Lehmann's bounds on four ¹A₁ levels of Li₃⁷⁺ (isosceles triangle with apex angle 90°, R = 1.5 bohr)

Two electrons move in the continuum around fixed nuclei: Li(1) and Li(3) are each a distance R from Li(2), at an angle of 90°, where R = 1.5. In atomic units Ĥ = h₁ + h₂ + 1/r₁₂, with h = −∇²/2 − 3/r_Li(1) − 3/r_Li(2) − 3/r_Li(3). Energies omit the nuclear repulsion, 2·9/1.5 + 9/2.121 ≈ 16.243. The point group is C2v, with Li(1) at (0, 1.06, −0.35), Li(2) at (0, 0, 0.71) and Li(3) at (0, −1.06, −0.35). In the sector ¹A₁ (totally symmetric), the levels are E₀ ≤ E₁ ≤ …, with each multiplet counted once. Enclose the lowest few together.

Energy bounds are rounded outwards (lower ones and ρ down, upper ones up), and certified gaps are rounded up. Heights above E₀ and their percentages come from the printed bounds.

The states of h below −1.9 are counted by the eigenvalues above 1 of its Birman–Schwinger kernel. Expanding that in 1950 Sturmians, with a bound on the rest, shows that eigenvalue number 29 is at most 0.991, so there are only 28: 12×a₁ + 7×b₂ + 6×b₁ + 3×a₂. Gaussian orbitals |i⟩ approximate those, and 4×b₂ + 5×a₁ + b₁ + a₂ more allow for correlation. Bounds on their residuals prove h ≥ Σ eᵢ|i⟩⟨i| − 1.9(1 − P), where P projects on all 39. These are the main ones used below, with their radius about the centre of charge, their mean inverse distance from each kind of centre (which shows where they sit) and their e:

orbital | √⟨r²⟩ | ⟨1/r_Li(1)⟩ | ⟨1/r_Li(2)⟩ | e
1a₁ | 0.898 | 0.91 | 2.39 | −8.790
1b₂ | 1.20 | 1.77 | 0.70 | −7.916
2a₁ | 1.14 | 1.50 | 1.42 | −7.755
3a₁ | 1.2 | 0.93 | 0.88 | −4.762
4a₁ | 1.5 | 0.74 | 0.94 | −3.914
5a₁ | 1.8 | 0.59 | 0.81 | −3.875

Without repulsion a configuration has its bare energy, the sum of its e. A state with an electron outside P is only known to lie above −8.790 − 1.9 = −10.690, a ceiling on every bound from these orbitals. Bazley's projection restores part of the repulsion: by Cauchy–Schwarz, 1/r₁₂ is at least the operator that is (Q r₁₂ Q)⁻¹ on a set Q of configurations and 0 elsewhere, so that replacement lowers every level.

Alone in Q, a configuration is lifted by 1/⟨r₁₂⟩, which is less than its true ⟨1/r₁₂⟩, while the others stay at their bare energies. The lowest few are:

sector | configuration | bare | ⟨r₁₂⟩ | bare + 1/⟨r₁₂⟩ | ⟨1/r₁₂⟩
¹A₁ | (1a₁)² | −8.790 − 8.790 = −17.580 | 1.014 | −16.59 | 1.42
¹A₁ | 1a₁ 2a₁ | −8.790 − 7.755 = −16.545 | 1.160 | −15.68 | 1.38
¹A₁ | (1b₂)² | −7.916 − 7.916 = −15.832 | 1.422 | −15.13 | 1.21
¹A₁ | (2a₁)² | −7.755 − 7.755 = −15.510 | 1.450 | −14.82 | 1.08
¹A₁ | 1a₁ 3a₁ | −8.790 − 4.762 = −13.552 | 1.394 | −12.83 | 0.956
¹A₁ | 1a₁ 4a₁ | −8.790 − 3.914 = −12.704 | 1.681 | −12.11 | 0.854
¹A₁ | 1a₁ 5a₁ | −8.790 − 3.875 = −12.665 | 1.793 | −12.11 | 0.743

That projection supplies a ρ ≤ Eₙ. Take the lowest n Ritz functions ψ of K correlated Gaussians, with upper bounds λ and residuals r = (Ĥ − λ)ψ. If their matrix of (Ĥ − x)(Ĥ − ρ) has k negative eigenvalues, then at least k levels lie between x and ρ, so Eₙ₋ₖ > x. That is Lehmann's bound. Even with half its kinetic energy, h is certified to stay above −15.2. So with T the electrons' kinetic energy and any s > 0, Ĥ + c ≥ (T + s)/2 for c = 30.4 + s/2. Dividing the product by Ĥ + c gives a weighted bound, in which (ρ + c)μ takes the place of ‖r‖² when x is near λ, for a certified μ ≥ 2⟨r|(T + s)⁻¹|r⟩. For comparison, "one by one" estimates the gap from applying that to single functions from the top down, each taking as its ρ the better of the result for the level above and Bazley's bound on it.

¹A₁ has 17·18/2 (a₁⊗a₁) + 11·12/2 (b₂⊗b₂) + 7·8/2 (b₁⊗b₁) + 4·5/2 (a₂⊗a₂) = 257 configurations. With Q made from the lowest orbitals:

orbitals | size of Q | E₀ ≥ | E₁ ≥ | E₂ ≥ | E₃ ≥ | E₄ ≥
1 | 1 | −16.594 | −16.545 | −15.832 | −15.510 | −13.552
2 | 2 | −16.582 | −16.545 | −15.510 | −15.102 | −13.552
3 | 4 | −16.559 | −15.531 | −15.029 | −14.395 | −13.552
4 | 5 | −16.557 | −15.530 | −15.029 | −14.394 | −13.552
6 | 10 | −16.548 | −15.521 | −15.016 | −14.356 | −12.797
9 | 20 | −16.533 | −15.497 | −14.989 | −14.341 | −12.791
13 | 35 | −16.529 | −15.485 | −14.975 | −14.316 | −12.782
28 | 133 | −16.522 | −15.474 | −14.962 | −14.296 | −12.757
33 | 187 | −16.514 | −15.465 | −14.951 | −14.240 | −12.735
39 | 257 | −16.496 | −15.430 | −14.900 | −14.191 | −12.725

Take n = 4, ρ = −12.725, s = 5 and c = 32.9. In brackets is each Ritz value's gap to its weighted lower bound, with both rounded outwards:

K | λ₀ | λ₁ | λ₂ | λ₃ | seconds
8 | −15.983 (7.746) | −15.118 (3.654) | −14.372 (3.801) | −13.609 (4.342) | 0.5
16 | −16.350 (0.637) | −15.249 (1.192) | −14.660 (1.696) | −13.916 (2.186) | 1.1
32 | −16.390 (0.229) | −15.312 (0.276) | −14.720 (0.396) | −13.994 (0.567) | 2.4
64 | −16.404 (0.029) | −15.325 (0.035) | −14.735 (0.061) | −14.011 (0.113) | 6.4
128 | −16.4068 (0.0037) | −15.3270 (0.0046) | −14.7379 (0.0084) | −14.014 (0.017) | 21
256 | −16.40705 (0.00044) | −15.32724 (0.00073) | −14.7382 (0.0012) | −14.0150 (0.0020) | 80

At K = 256, the certified gaps compare with the estimates from the matrix's diagonal alone:

level | ‖r‖²/(ρ − λ) | unweighted gap | μ(ρ + c)/(ρ − λ) | weighted gap | one by one
E₀ | 1.59/3.68205 ≈ 0.43 | 0.46 | 7.98×10⁻⁵·20.175/3.68205 ≈ 0.00044 | 0.00044 | 0.0013
E₁ | 1.89/2.60224 ≈ 0.73 | 0.75 | 9.25×10⁻⁵·20.175/2.60224 ≈ 0.00072 | 0.00073 | 0.0029
E₂ | 1.92/2.0132 ≈ 0.95 | 1.1 | 0.000105·20.175/2.0132 ≈ 0.0011 | 0.0012 | 0.0027
E₃ | 1.28/1.2900 ≈ 0.99 | 0.91 | 0.000120·20.175/1.2900 ≈ 0.0019 | 0.0020 | 0.0019

level | leading configurations (uncertified) | best enclosure | height above E₀
E₀ | (1a₁)² 81%, 1a₁ 2a₁ 14% | [−16.40749, −16.40705] | —
E₁ | 1a₁ 2a₁ 39%, (1b₂)² 33% | [−15.32797, −15.32724] | [1.07908, 1.08025] (±0.054%)
E₂ | 1a₁ 2a₁ 42%, (2a₁)² 26% | [−14.7394, −14.7382] | [1.66765, 1.66929] (±0.049%)
E₃ | (2a₁)² 53%, (1b₂)² 39% | [−14.0170, −14.0150] | [2.39005, 2.39249] (±0.051%)